Ground-state bootstrap of an anharmonic well in a magnetic field

A spinless particle of unit mass and charge moves in ℝ², with ħ = 1, in a uniform field B = 2 across the plane. H = ½(p − A)² + V, with A = ½B(−y, x) and
  V = −0.5(x² + y²) + 0.1(x² + y²)² + 2x²y².
Bound the ground energy E₀ on both sides.

Bounds, including those on V and trial energies, are rounded outwards (lower ones down, upper ones up). Widths, growth factors and percentages come from the printed numbers, and keep two significant digits.

Expanded,
  H = 0.5p_x² + 0.5p_y² − xp_y + yp_x + 0.1x⁴ + 2.2x²y² + 0.1y⁴.
Means are averaged over the symmetries (x, y) → (−x, −y); y → −y with complex conjugation; (x, y) → (y, −x). The equations of motion are
  i[H, x] = p_x + y
  i[H, y] = p_y − x
  i[H, p_x] = p_y − 0.4x³ − 4.4xy²
  i[H, p_y] = −p_x − 4.4x²y − 0.4y³
and stationarity gives
  O = xp_x: ⟨p_x²⟩ + ⟨xp_y⟩ + ⟨yp_x⟩ − 0.4⟨x⁴⟩ − 4.4⟨x²y²⟩ = 0
  O = yp_y: ⟨p_y²⟩ − ⟨xp_y⟩ − ⟨yp_x⟩ − 4.4⟨x²y²⟩ − 0.4⟨y⁴⟩ = 0
No operator lowers the ground energy, so ⟨O†[H, O]⟩ ≥ 0:
  O = x − iy: −⟨xp_y⟩ + ⟨yp_x⟩ + ⟨x²⟩ + ⟨y²⟩ + 1 ≥ 0
  O = p_x + ip_y: −⟨p_x²⟩ − ⟨p_y²⟩ + 0.4⟨x³p_y⟩ − 4.4⟨x²yp_x⟩ + 4.4⟨xy²p_y⟩ − 0.4⟨y³p_x⟩ + 2.8⟨x²⟩ + 2.8⟨y²⟩ ≥ 0
  O = p_x − ip_y: ⟨p_x²⟩ + ⟨p_y²⟩ − 0.4⟨x³p_y⟩ + 4.4⟨x²yp_x⟩ − 4.4⟨xy²p_y⟩ + 0.4⟨y³p_x⟩ + 2.8⟨x²⟩ + 2.8⟨y²⟩ ≥ 0
  O = p_x − ix: −⟨p_x²⟩ + ⟨xp_y⟩ − ⟨yp_x⟩ − 0.4⟨x⁴⟩ − 4.4⟨x²y²⟩ + 0.6⟨x²⟩ + 2.2⟨y²⟩ + 0.5 ≥ 0
  O = p_y − iy: −⟨p_y²⟩ + ⟨xp_y⟩ − ⟨yp_x⟩ − 4.4⟨x²y²⟩ − 0.4⟨y⁴⟩ + 2.2⟨x²⟩ + 0.6⟨y²⟩ + 0.5 ≥ 0
Products of x and p are Weyl-ordered.

The lowest Landau level and V ≥ −0.626, which a sum of squares proves, give E₀ ≥ 0.374. With mixed moments, H equals 0.3 + 2.0026x²y² + Σ v†Gv, where the positive pivots of G's Gaussian elimination show that it is a sum of squares:
  v = (y², x², 1), G = [0.1, 0.0987, −0.2525; 0.0987, 0.1, −0.2525; −0.2525, −0.2525, 0.698], pivots ≈ 0.10, 0.0026, 0.056
    v†Gv = 0.1x⁴ + 0.1974x²y² + 0.1y⁴ − 0.505x² − 0.505y² + 0.698
  v = (p_y, ip_x, iy, x), G = [0.5, −0.496, −0.499, −0.5; −0.496, 0.5, 0.5, 0.499; −0.499, 0.5, 0.505, 0.501; −0.5, 0.499, 0.501, 0.505], pivots ≈ 0.50, 0.0080, 0.0039, 0.0039
    v†Gv = 0.5p_x² + 0.5p_y² − xp_y + yp_x + 0.505x² + 0.505y² − 0.998
So E₀ ≥ 0.3.

By themselves, squares O†O with O above weight 2 add nothing, since their leading terms can't cancel. They count in the rows that impose both ⟨O†O⟩ ≥ 0 and ⟨O†[H, O]⟩ ≥ 0. The weights are 1 for x and y and 2 for each momentum. The table has the least and greatest ⟨H⟩ that the constraints allow, for all O up to a weight, from exactly checked semidefinite duals. The width between them is relative to E₀ − min V ≈ 1.62.

constraints | free moments | lower | upper | width | seconds
squares only | 5 | 0.374 | none | — | 0.02
both, weight 2 | 5 | 0.374 | 1.62 | 0.77 | 0.05
both, weight 3 | 10 | 0.982 | 1.27 | 0.18 | 0.07
both, weight 4 | 16 | 0.99628 | 1.051 | 0.034 | 0.2
both, weight 5 | 25 | 0.996779 | 0.99778 | 6.2×10⁻⁴ | 0.6
both, weight 6 | 35 | 0.99679373 | 0.996806 | 7.6×10⁻⁶ | 2
both, weight 7 | 49 | 0.99679401 | 0.99679409 | 4.9×10⁻⁸ | 7

A trial state with 46 oscillator states a mode gives E₀ ≤ 0.99679403. With constraints left out at weight 5, each bound's distance from the opposite end of the best interval, [0.99679401, 0.99679403], grows by the factor in brackets:

restriction | lower | upper
momenta appear in no product | 0.932 (×4300) | 1.46 (×470)
no product of two momenta | 0.99633 (×31) | 1.047 (×51)
no O above weight 2 mixes variables | 0.907 (×6000) | 1.34 (×350)
⟨O†[H, O]⟩ ≥ 0 only to weight 4, stationarity kept | 0.99628 (×34) | 1.051 (×55)
⟨O†O⟩ only to weight 4 | 0.99664 (×10) | 1.0022 (×5.5)

With ⟨H⟩ at most the trial state's energy, the constraints bound other means, beside uncertified values.

mean of | certified at weight 5 | an optimum with squares only
L = xp_y − yp_x | [0.07730, 0.07757] | 1.50
x² + y² | [0.83669, 0.83698] | 2.50
(x² + y²)² | [1.37298, 1.37381] | 6.25

The trial states (x + iy)ᵐ exp(−(x² + y²)/4v) have energies
  m = 0: 0.25/v + 2.8v² ≤ 1.058 at v = 0.35
  m = 1: 0.5/v − 1 + 8.4v² ≤ 1.421 at v = 0.31
At B = 0, weight 5 and a trial state put the ground energy in [0.570606, 0.570637], so the diamagnetic shift is in [0.4261570, 0.4261881]. Keeping the zero-field state adds B²⟨x² + y²⟩/8 ≈ 0.5250, which is 23% above the shift's upper bound. In other fields, at weight 5:

B | E₀ | ⟨xp_y − yp_x⟩
1 | [0.68702, 0.68747] | [0.0420, 0.0430]
3 | [1.4201, 1.4233] | [0.111, 0.145]
4 | [1.8944, 1.9043] | [0.16, 0.63]